Pairing of 6 active electrons in shells of a circular disc: quasi-spin bounds

Above one frozen level, the model keeps seven levels at ε = 0, 1.1, 1.5, 2.6, 3.4, 4.3, 5.6 (in model units), with room for 2, 2, 1, 2, 2, 2, 2 time-reversed pairs. Of the 6 electrons, one in level 4 and one in level 5 stay unpaired (seniority 2), and their fixed energy 6 is left out. With p_j pairs in level j, and S₊ = Σ S_j₊ creating a pair in any state,
H = 2.2 p₂ + 3 p₃ + 5.2 p₄ + 6.8 p₅ + 8.6 p₆ + 11.2 p₇ − G S₊S₋, G = 0.8.
Bound the lowest energy E in this sector.

Bounds are rounded outwards (lower ones down, upper ones up), and the terms that go into them to the safe side. Gaps come from the printed numbers, unless stated otherwise.

Blocking leaves Ω = 2, 2, 1, 1, 1, 2, 2 places for 2 pairs. The levels are quasi-spins 1, 1, 1/2, 1/2, 1/2, 1, 1, with S_j₊S_j₋ = p_j(Ω_j − p_j + 1). The Fermi sea p = (2, 0, 0, 0, 0, 0, 0) gives E ≤ 0 − 0.8·(2·1) = −1.6. The total quasi-spin is ≤ 11/2, so its Casimir gives S₊S₋ ≤ 2·10 = 20 and E ≥ 0 − 0.8·20 = −16. The state φ that attains 20 fills each level to 2/11, and has energy (2/11)·59 − 16 ≤ −5.27.

Cauchy–Schwarz. With weights w = 0.317, 0.221, 0.1, 0.078, 0.068, 0.117, 0.099 of sum 1, S₊S₋ ≤ Σ S_j₊S_j₋/w_j, so H ≥ Σ f_j(p_j) with convex f_j:
f₁ = −(0.8/0.317) p(3 − p), increments −5.05, 0
f₂ = 2.2 p − (0.8/0.221) p(3 − p), increments −5.04, 2.20
f₃ = 3 p − (0.8/0.1) p(2 − p), increments −5.00
f₄ = 5.2 p − (0.8/0.078) p(2 − p), increments −5.06
f₅ = 6.8 p − (0.8/0.068) p(2 − p), increments −4.96
f₆ = 8.6 p − (0.8/0.117) p(3 − p), increments −5.08, 8.60
f₇ = 11.2 p − (0.8/0.099) p(3 − p), increments −4.96, 11.20
The 2 smallest increments end at −5.06 (next: −5.05) and give p = (0, 0, 0, 1, 0, 1, 0), so E ≥ 0 + 0 + 0 − 5.057 + 0 − 5.076 + 0 ≥ −10.14.

Cooper pairs as bosons. Since p_j ≥ S_j₊S_j₋/Ω_j, Cauchy–Schwarz shows that each pair has at least the energy z, for any z < 0 with G Σ Ω_j/(2ε_j − z) ≤ 1. At z = −5.037 that sum is 0.8·(2/5.037 + 2/7.237 + 1/8.037 + 1/10.237 + 1/11.837 + 2/13.637 + 2/16.237) < 1, so E ≥ 2·(−5.037) ≥ −10.08.

Two-level pieces. Write H as a sum of six pieces, each with one step of the spectrum and a share of G, so that E is at least the sum of their minima. With q pairs above level k, a piece is tridiagonal in q, for two quasi-spins that Perron–Frobenius makes maximal.
k | piece | quasi-spins | q | lowest ≥
1 | 2.2 q − 0.248 S₊S₋ | 1, 9/2 | 0 to 2 | −2.041
2 | 0.8 q − 0.088 S₊S₋ | 2, 7/2 | 0 to 2 | −1.040
3 | 2.2 q − 0.208 S₊S₋ | 5/2, 3 | 0 to 2 | −2.644
4 | 1.6 q − 0.128 S₊S₋ | 3, 5/2 | 0 to 2 | −1.751
5 | 1.8 q − 0.104 S₊S₋ | 7/2, 2 | 0 to 2 | −1.501
6 | 2.6 q − 0.024 S₊S₋ | 9/2, 1 | 0 to 2 | −0.391
Piece 1 has diagonal (−0.496, −0.528, 0.432) and off-diagonal −0.248·(√18, √32). Shifted by 2.041, its pivots are 1.55, 0.796, 0.0019 > 0.
Piece 2 has diagonal (−0.528, −0.168, 0.544) and off-diagonal −0.088·(√42, √48). Shifted by 1.040, its pivots are 0.512, 0.237, 0.014 > 0.
Piece 3 has diagonal (−1.664, −0.088, 2.32) and off-diagonal −0.208·(√48, √50). Shifted by 2.644, its pivots are 0.980, 0.437, 0.013 > 0.
Summing all six, E ≥ −9.37.

Barta. No off-diagonal element of H is positive, so E is at least the least local energy Hψ/ψ of any ψ > 0. With the amplitude Π x_j^p_j on each placement of the 2 pairs, Hψ/ψ = Σ 2ε_j p_j − G[2 + (Σ p_j/x_j)(Σ (Ω_j − p_j) x_j)]. For x = 1, 0.696, 0.626, 0.49, 0.426, 0.369, 0.31, the five lowest of the 25 fillings p and the highest are
(0, 0, 0, 0, 0, 2, 0): 17.2 − 0.8·(2 + 5.4201·5.554) ≥ −8.483
(0, 0, 0, 0, 0, 0, 2): 22.4 − 0.8·(2 + 6.45162·5.672) ≥ −8.475
(0, 0, 0, 1, 1, 0, 0): 12 − 0.8·(2 + 4.38824·5.376) ≥ −8.473
(2, 0, 0, 0, 0, 0, 0): 0 − 0.8·(2 + 2·4.292) ≥ −8.468
(0, 0, 1, 1, 0, 0, 0): 8.2 − 0.8·(2 + 3.6383·5.176) ≥ −8.466
(1, 0, 0, 0, 0, 0, 1): 11.2 − 0.8·(2 + 4.2259·4.982) ≥ −7.243
So E ≥ −8.483.

The projected BCS state (S₁₊ + 0.71 S₂₊ + 0.64 S₃₊ + 0.49 S₄₊ + 0.42 S₅₊ + 0.36 S₆₊ + 0.3 S₇₊)²|blocked⟩/2! has a squared norm of about 7.72, the t² coefficient of (1 + t)² (1 + 0.5041 t)² (1 + 0.4096 t) (1 + 0.2401 t) (1 + 0.1764 t) (1 + 0.1296 t)² (1 + 0.09 t)². It has ⟨p⟩ ≈ 0.848, 0.492, 0.205, 0.125, 0.0936, 0.139, 0.0975 and, from unrounded values, Σ 2ε_j⟨p_j⟩ ≤ 5.27312 and ⟨S₊S₋⟩ ≥ 16.85158, so E ≤ 5.27312 − 0.8·16.85158 ≤ −8.2081. Barta's least and greatest local energies Hψ/ψ for a converged ψ > 0 (25 components, 20 ms) give −8.2117 ≤ E ≤ −8.2116, with ⟨p⟩ ≈ 0.850, 0.492, 0.203, 0.126, 0.0935, 0.139, 0.0967. That upper bound is a gain of 6.6116 on the sea, of which this projected state misses 0.053%.

The column G = 0.8 gives the gap from each lower bound above to −8.2116, as a share of that gain. The other two use their own gains, and retuned, unrounded bounds.
method | G = 0.2 | G = 0.8 | G = 3.2 | time
Casimir | 1319% | 118% | 21% | <1 ms
Cauchy–Schwarz | 4.5% | 29% | 14% | 0.1 s
bosons | 123% | 28% | 14% | 0.2 s
two-level pieces | 179% | 18% | 0.93% | 0.2 s
Barta | 60% | 4.1% | 0.18% | 30 ms